Frustrating spins 1 on a 9-site fragment of the face-centred cubic lattice

All 9 sites have spin s = 1. H = Σ J Sᵢ·Sⱼ over 12 bonds:
J = 1 on 1–3, 1–4, 2–4, 2–5, 3–6, 3–7, 4–6, 4–9, 5–8, 5–9
J = x on 3–4, 4–5
As x rises from 0, bound the first point x* at which the ground state's total spin changes.

Bounds are rounded outwards (lower ones down, upper ones up), and the intercepts and slopes of the states' lines are rounded up. Percentages come from the printed bounds.

Write H = A + xB. For x ≤ 0, Lieb–Mattis applies to the sublattices {1,2,6,7,8,9} and {3,4,5}, of spins 6×1 = 6 and 3×1 = 3, so S = 3. Let E be the lowest energy with S = 3, and F that of the other 9 sectors. Certified diagonalization (0.5 s) gives, at x = 0:
S | multiplets | energy ≥ | slope ⟨B⟩ ≤
0 | 232 | −10.941 | 1.161
1 | 603 | −11.647 | 1.359
2 | 750 | −12.247 | 1.525
3 | 672 | −12.761 | 1.687
4 | 468 | −10.365 | 1.771
5 | 258 | −7.520 | 1.636
6 | 111 | −4.096 | 1.640
The 3 sectors left out have energy ≥ −0.128.

Split B into solvable pieces, with S(…) summing spins:
  S₄·S(3,5) ≥ −1×(2 + 1) = −3
So B ≥ −3. By Weyl, F ≥ −12.247 − 3x while E's state at x = 0 gives E ≤ −12.76 + 1.687x, so x* ≥ 0.513/4.687 ≥ 0.109.

E and F are concave, so they lie above their chords and below their states' lines ⟨A⟩ + x⟨B⟩. The spin holds while one of E's lines is under F's chords, and has changed once one of F's lines is under E's chords. A coarse scan first finds the spin changed at x = 2, so start there.
x = 2: E ≥ −10.995 with line −9.092 − 0.95x, and F ≥ −11.004 (S = 1) with line −8.301 − 1.351x.
  −12.76 + 1.687x minus F's chord is −0.513 at 0 and 1.618 at 2, so x* ≥ 2×0.513/2.131 ≥ 0.48.
  −8.301 − 1.351x minus E's chord is 4.46 at 0 and −0.008 at 2, so x* ≤ 2×4.46/4.468 ≤ 2.00.
x = 1: E ≥ −11.263 with line −12.448 + 1.186x, and F ≥ −10.979 (S = 2) with line −11.854 + 0.876x.
  [0, 1] is safe: at worst, where two of E's lines meet at 0.312/0.501, −11.709 < −11.458.
  −12.448 + 1.186x minus F's chord is −0.283 at 1 and 0.928 at 2, so x* ≥ 1 + 1×0.283/1.211 ≥ 1.23.
x = 1.5: E ≥ −10.847 with line −11.388 + 0.361x, and F ≥ −10.728 (S = 2) with line −10.798 + 0.048x.
  [1, 1.5] is safe: at worst, where two of E's lines meet at 1.06/0.825, −10.924 < −10.837.
  −11.388 + 0.361x minus F's chord is −0.1185 at 1.5 and 0.338 at 2, so x* ≥ 1.5 + 0.5×0.1185/0.4565 ≥ 1.62.
x = 1.8: E ≥ −10.855 with line −10.076 − 0.432x, and F ≥ −10.816 (S = 2) with line −9.65 − 0.647x.
  [1.5, 1.8] is safe: at worst, where two of E's lines meet at 1.312/0.793, −10.790 < −10.774.
  −10.076 − 0.432x minus F's chord is −0.0376 at 1.8 and 0.064 at 2, so x* ≥ 1.8 + 0.2×0.0376/0.1016 ≥ 1.87.
  −8.301 − 1.351x minus E's chord is 0.1222 at 1.8 and −0.008 at 2, so x* ≤ 1.8 + 0.2×0.1222/0.1302 ≤ 1.99.
x = 1.9: E ≥ −10.9117 with line −9.5806 − 0.7005x, and F ≥ −10.8922 (S = 2) with line −9.2164 − 0.8819x.
  [1.8, 1.9] is safe: at worst, at 1.9, −10.911 < −10.893.
  −9.5806 − 0.7005x minus F's chord is −0.01935 at 1.9 and 0.0224 at 2, so x* ≥ 1.9 + 0.1×0.01935/0.04175 ≥ 1.946.
  −8.301 − 1.351x minus E's chord is 0.0438 at 1.9 and −0.008 at 2, so x* ≤ 1.9 + 0.1×0.0438/0.0518 ≤ 1.985.
x = 1.97: E ≥ −10.967 with line −9.237 − 0.8781x, and F ≥ −10.9636 (S = 1) with line −8.4054 − 1.2985x.
  [1.9, 1.97] is safe: at worst, at 1.97, −10.966 < −10.964.
  −9.237 − 0.8781x minus F's chord is −0.003257 at 1.97 and 0.0108 at 2, so x* ≥ 1.97 + 0.03×0.003257/0.014057 ≥ 1.9769.
  −8.4054 − 1.2985x minus E's chord is 0.003555 at 1.97 and −0.0074 at 2, so x* ≤ 1.97 + 0.03×0.003555/0.010955 ≤ 1.9798.

So 1.9769 ≤ x* ≤ 1.9798. The width is 0.15% of the lower end, and Weyl's bound reached 5.5% of that end. To first order in x, S = 2 would cross at (−12.247 + 12.761)/(1.687 − 1.525) ≈ 3.17. Classical spins start to cant near 1.00. Further diagonalization finds a ground state with S = 1 at x = 1.99 and 2; S = 0 at x = 3; S = 5 at x = 5 and 10.